Band minimum with Rashba spin–orbit coupling, in a hexagonal lattice with plane group p6

A spin-½ particle in the infinite plane has H = p² + 1.5 p₁σy − 1.5 p₂σx + V, where p₁ and p₂ are the components of −i∇ along ∇x and across it (on the side of ∇y), and

V = 1.5 C₁ − 0.8 C₂
C₁ = cos(2x − y) + cos(x − 2y) + cos(x + y)
C₂ = cos(4x − y) + cos(3x − 4y) + cos(x + 3y)

The coordinates are the phases bᵢ·r of the cell's reciprocal basis, so ∇² = ∂x² + ∂x∂y + ∂y², with energies in units of ħ²b₁²/2m. Reciprocal vectors G = (h, j) have integer entries, and |G|² = h² + hj + j². Bound its least energy E₁ over all Bloch vectors.

Bounds are rounded outwards (lower ones down, upper ones up), and squared distances are rounded up. Percentages come from the printed numbers.

Term by term V ≥ −(1.5×3 + 0.8×3) = −6.9, and subdividing the cell proves V ≥ v = −4.18. First bound E₀, the least energy of p² + V, whose eigenfunction is positive and so fully symmetric.

function | t = p² | mean square
f₁ = 1 | 0 | 1
f₂ = cos(2x − y) + cos(x − 2y) + cos(x + y) | 3 | 3/2
f₃ = cos 2x + cos 2y + cos(2x − 2y) | 4 | 3/2
f₄ = cos(3x − 2y) + cos(2x + y) + cos(x − 3y) | 7 | 3/2
f₅ = cos 3x + cos 3y + cos(3x − 3y) | 9 | 3/2
f₆ = cos(4x − 2y) + cos(2x − 4y) + cos(2x + 2y) | 12 | 3/2
f₇ = cos(4x − y) + cos(3x − 4y) + cos(x + 3y) | 13 | 3/2
f₈ = cos(4x − 3y) + cos(3x + y) + cos(x − 4y) | 13 | 3/2
f₉ = cos(5x − 3y) + cos(3x + 2y) + cos(2x − 5y) | 19 | 3/2
f₁₀ = cos 5x + cos 5y + cos(5x − 5y) | 25 | 3/2
f₁₁ = cos(6x − 2y) + cos(4x − 6y) + cos(2x + 4y) | 28 | 3/2

C₁f₁ = f₂
C₂f₁ = f₇
Vf₁ = 1.5 f₂ − 0.8 f₇
C₁f₂ = (3/2) f₁ + f₂ + f₅ + (1/2) f₆
C₂f₂ = (1/2) f₃ + (1/2) f₄ + (1/2) f₈ + (1/2) f₉ + (1/2) f₁₀ + (1/2) f₁₁
Vf₂ = 2.25 f₁ + 1.5 f₂ − 0.4 f₃ − 0.4 f₄ + 1.5 f₅ + 0.75 f₆ − 0.4 f₈ − 0.4 f₉ − 0.4 f₁₀ − 0.4 f₁₁

Orthogonal to f₁ and f₂, p² + V ≥ t + v ≥ 1 − 4.18 = −3.18. So E = −3.181 is a lower bound if the Schur complement of p² + V − E on f₁ and f₂ is nonnegative. Each other function lowers that by at most the product of its couplings over t + v − E, which leaves [[a, b], [b, c]], with
a = 3.181 − 0.96/12.001 ≥ 3.101
c = 11.5215 − 0.24/3.001 − 0.24/6.001 − 3.375/8.001 − 0.84375/11.001 − 0.24/12.001 − 0.24/18.001 − 0.24/24.001 − 0.24/27.001 ≥ 10.8507
b = 2.25
As a > 0 and ac ≥ b², E₀ ≥ −3.181. From above, f₁ + u f₂ has energy (4.5 u + 6.75 u²)/(1 + 1.5 u²), and u = −0.29 gives E₀ ≤ −0.654. More functions give −0.7739 ≤ E₀ ≤ −0.7738.

Without V the least energy is min [p² − 1.5 |p|] = −0.5625, so E₁ ≥ −4.743. Multiplying the minimizing spinor plane wave by that eigenfunction gives E₁ ≤ E₀ − 0.5625 ≤ −1.336. Completing squares, H = (p₁ + 0.75σy)² + (p₂ − 0.75σx)² − 1.125 + V. A gauge field, even a matrix one, can't bring the kinetic energy below that of the spinor's modulus, so this diamagnetic inequality gives E₁ ≥ E₀ − 1.125 ≥ −1.899. Or give a share s of p² to the spin terms and the rest to V, and add the two parts' least energies. These rows include the best of s = 0.1, 0.2, …, 0.9:

s | spin part ≥ | lattice part ≥ | E₁ ≥
0.4 | −1.407 | −1.057 | −2.464
0.6 | −0.938 | −1.328 | −2.266
0.8 | −0.704 | −1.885 | −2.589

V's symmetries, with the spin turned to match, and time reversal leave 1/6 of the zone, a triangle with corners Γ = (0, 0), K′ = (2/3, −1/3) and K = (1/3, 1/3). Keep 374 spinor waves, and use H ≥ p² − 1.5 |p| − 4.18 on the rest, with |p| ≥ |G| − max |k|, in a Schur complement at energy 0.4, to get a lower matrix. Cut the domain into cells, and let μ be the lower matrix's least eigenvalue at k, which is at most the lowest band there. For any point c, μ − |k − c|² is concave in k, so its least value at the corners bounds the whole cell. With rounded entries, eight triangles give E₁ ≥ −1.620:

corners | μ there | c | squared distance to c | least difference
Γ, (1/24, −1/48), (1/24, 1/24) | −1.619, −1.618, −1.616 | (0.01, 0.01) | 0.001, 0.001, 0.004 | −1.620
(1/24, −1/48), (1/12, −1/24), (1/24, 1/24) | −1.618, −1.616, −1.616 | (0.04, −0.01) | 0.001, 0.002, 0.003 | −1.619
(1/24, 1/24), (1/12, −1/24), (1/12, 1/12) | −1.616, −1.616, −1.607 | (0.06, 0) | 0.002, 0.002, 0.010 | −1.618
(1/12, −1/24), (1/6, −1/12), (1/12, 1/12) | −1.616, −1.607, −1.607 | (0.08, −0.02) | 0.001, 0.007, 0.012 | −1.619
(1/12, 1/12), (1/6, −1/12), (1/6, 1/6) | −1.607, −1.607, −1.572 | (0.12, 0) | 0.006, 0.006, 0.038 | −1.613
(1/6, −1/12), (1/3, −1/6), (1/6, 1/6) | −1.607, −1.572, −1.572 | (0.17, −0.03) | 0.004, 0.024, 0.039 | −1.611
(1/6, 1/6), (1/3, −1/6), K | −1.572, −1.572, −1.479 | (0.31, 0) | 0.025, 0.025, 0.120 | −1.599
(1/3, −1/6), K′, K | −1.572, −1.479, −1.479 | (0.33, −0.01) | 0.025, 0.110, 0.120 | −1.599

Ritz's value at Γ gives E₁ ≤ −1.61812. The slack is the distance to the best upper bound, as a share of E₀ − E₁ ≈ 0.844. Now bisect the worst cell repeatedly, each half keeping its parent's bound if that is better. Here the corner values and distances aren't rounded.

method | E₁ ≥ | slack | time
diamagnetic | −1.899 | 33% | –
sharing, s = 0.6 | −2.266 | 77% | –
one triangle | −1.656 | 4.5% | 0.3 s
eight triangles | −1.61842 | 0.036% | 2.7 s

So −1.61842 ≤ E₁ ≤ −1.61812. The spin terms gain between 1.50 and 1.51 times what they do without V. At other couplings:

spin–orbit terms times | E₀ − E₁ | without V | a near-best k
0.5 | [0.174, 0.175] | 0.141 | (0.39, 0)
1 | [0.844, 0.845] | 0.563 | (0, 0)
1.5 | [1.676, 1.677] | 1.266 | (0.67, −0.33)